Bounds on the charge gap of a seven-site cluster with 13 bonds in the extended Hubbard model

The seven sites have one orbital each, and the 13 bonds are 1–2–3–4–5, 1–3, 1–4, 1–5, 1–6, 2–4, 2–5, 2–6, 2–7 and 4–6. The Hamiltonian is H = −t Σ hᵢⱼ + U Σ nᵢ↑nᵢ↓ + V Σ (nᵢ − 1)(nⱼ − 1), where hᵢⱼ = Σσ (c†ᵢσ cⱼσ + h.c.) hops along a bond. Here t = 1, U = 8 and V = 3 on the bonds, so energies are in units of t.

E(N) is the lowest energy of this finite lattice model with N electrons and any spin. We bound Δ = E(8) + E(6) − 2E(7).

Bounds are rounded outwards (lower ones down, upper ones up). Differences and percentages come from the printed numbers.

The one-electron levels are −4.216, −0.446, 0 (twice), 1, 1.431 and 2.231, so seven free electrons leave an open shell, with three in the two orbitals at 0. The interaction alone is least for occupations such as 1111110, 1111111 and 2111111, with 6, 7 and 8 electrons.

energy | N = 6 | N = 7 | N = 8 | second difference
free electrons | −9.324 | −9.324 | −9.324 | 0.000
least interaction energy | 0 | 0 | 8 | 8
best determinant found (upper bounds) | −5.160 | −3.375 | 2.914 | 4.504
Lanczos vector (upper bounds) | −5.799 | −3.834 | 2.377 | 4.246

The Lanczos vectors have spins 1, 1/2 and 1. To prove Δ > 0, lower bounds on E(6) and E(8) must add up to more than 2×(−3.834) = −7.668. For each N we minimize ⟨H⟩ over moments for which ⟨A†B⟩ is a positive semidefinite matrix and ⟨A†(Σnᵢ − N)⟩ = 0, averaging over the 12 permutations of the sites that preserve H, and verify the dual solution in interval arithmetic. For N = 7 every multiplet has a member with total Sᶻ = ½, so that is fixed too. Rung 0 draws A and B from 1, cᵢσ, nᵢ, nᵢ↑nᵢ↓, cᵢ↑cᵢ↓ and the spins Sᵢ, and each later rung adds a family, all together with adjoints, spin-rotated images and i ↔ j.

rung | added | most moments | seconds | E(6) ≥ | E(7) ≥ | E(8) ≥ | Δ ≥ | Δ ≤
0 | – | 110 | 0.1 | −10.208 | −8.318 | −2.071 | −4.611 | 13.214
1 | nᵢ↓cᵢ↑ on the 7 sites | 154 | 0.2 | −9.013 | −6.286 | −0.975 | −2.320 | 9.150
2 | c†c and cc on all 21 pairs (the D, Q and G conditions) | 468 | 1.2 | −6.604 | −4.150 | 1.475 | 2.539 | 4.878
3 | Sᶻᵢcⱼ↑ + S⁻ᵢcⱼ↓ on the 13 bonds | 606 | 2.0 | −6.452 | −4.005 | 1.524 | 2.740 | 4.588
4 | nᵢcⱼ↑ on the 13 bonds | 808 | 2.0 | −6.322 | −3.960 | 1.730 | 3.076 | 4.498
5 | c†ⱼ↓cᵢ↑cᵢ↓ on the 13 bonds | 1060 | 3.8 | −6.265 | −3.930 | 1.773 | 3.176 | 4.438
6 | Sᶻᵢcₖ↑ + S⁻ᵢcₖ↓ on the 8 pairs i, k two bonds apart | 1331 | 6.1 | −6.224 | −3.893 | 1.821 | 3.265 | 4.364

Rung 2 is the first to prove Δ > 0. By the last, seven electrons are favoured over both 6 and 8 for every chemical potential between −3.834 + 6.224 = 2.390 and 1.821 + 3.834 = 5.655. Rung 4 shows that the determinants' 4.504 is too high. The last brackets on the three energies are 0.425, 0.059 and 0.556 wide, which makes that on Δ 1.099 wide, or 26% of the trial states' |Δ|.

Rung 6 gives these bounds when it is told less about the sector.

rung 6 with | E(6) ≥ | E(7) ≥ | E(8) ≥ | Δ ≥ | Δ ≤
no condition on Sᶻ | −6.224 | −3.909 | 1.821 | 3.265 | 4.396
only ⟨Σnᵢ⟩ = N | −6.476 | −3.916 | 1.549 | 2.741 | 4.410

These are some of the last rung's uncertified moments, with the symmetry-averaged trial states' in brackets.

moment | N = 6 | N = 7 | N = 8
⟨n₁⟩ | 0.872 (0.671) | 1.016 (1.031) | 0.874 (1.123)
⟨n₂⟩ | 1.036 (1.138) | 1.032 (1.039) | 0.828 (0.893)
⟨n₃⟩ | 0.792 (0.882) | 0.971 (0.959) | 1.392 (1.187)
⟨n₇⟩ | 0.844 (0.873) | 1.023 (1.024) | 1.249 (1.300)
Σ⟨nᵢ↑nᵢ↓⟩ | 0.424 (0.388) | 0.465 (0.450) | 1.757 (1.386)

Around other electron numbers, rung 6 gives:

N | E(N) ≥ | E(N) ≤ | Δ ≥ | trial Δ | Δ ≤
3 | −3.647 | −3.646 | – | – | –
4 | −7.513 | −7.509 | 3.973 | 3.994 | 4.002
5 | −7.398 | −7.378 | 1.019 | 1.448 | 1.488
6 | −6.224 | −5.799 | 0.307 | 0.386 | 1.236
7 | −3.893 | −3.834 | 3.265 | 4.246 | 4.364
8 | 1.821 | 2.377 | 0.029 | 0.115 | 1.227
9 | 8.676 | 8.703 | 1.486 | 2.046 | 2.100
10 | 17.071 | 17.075 | 4.549 | 4.577 | 4.585
11 | 30.023 | 30.024 | – | – | –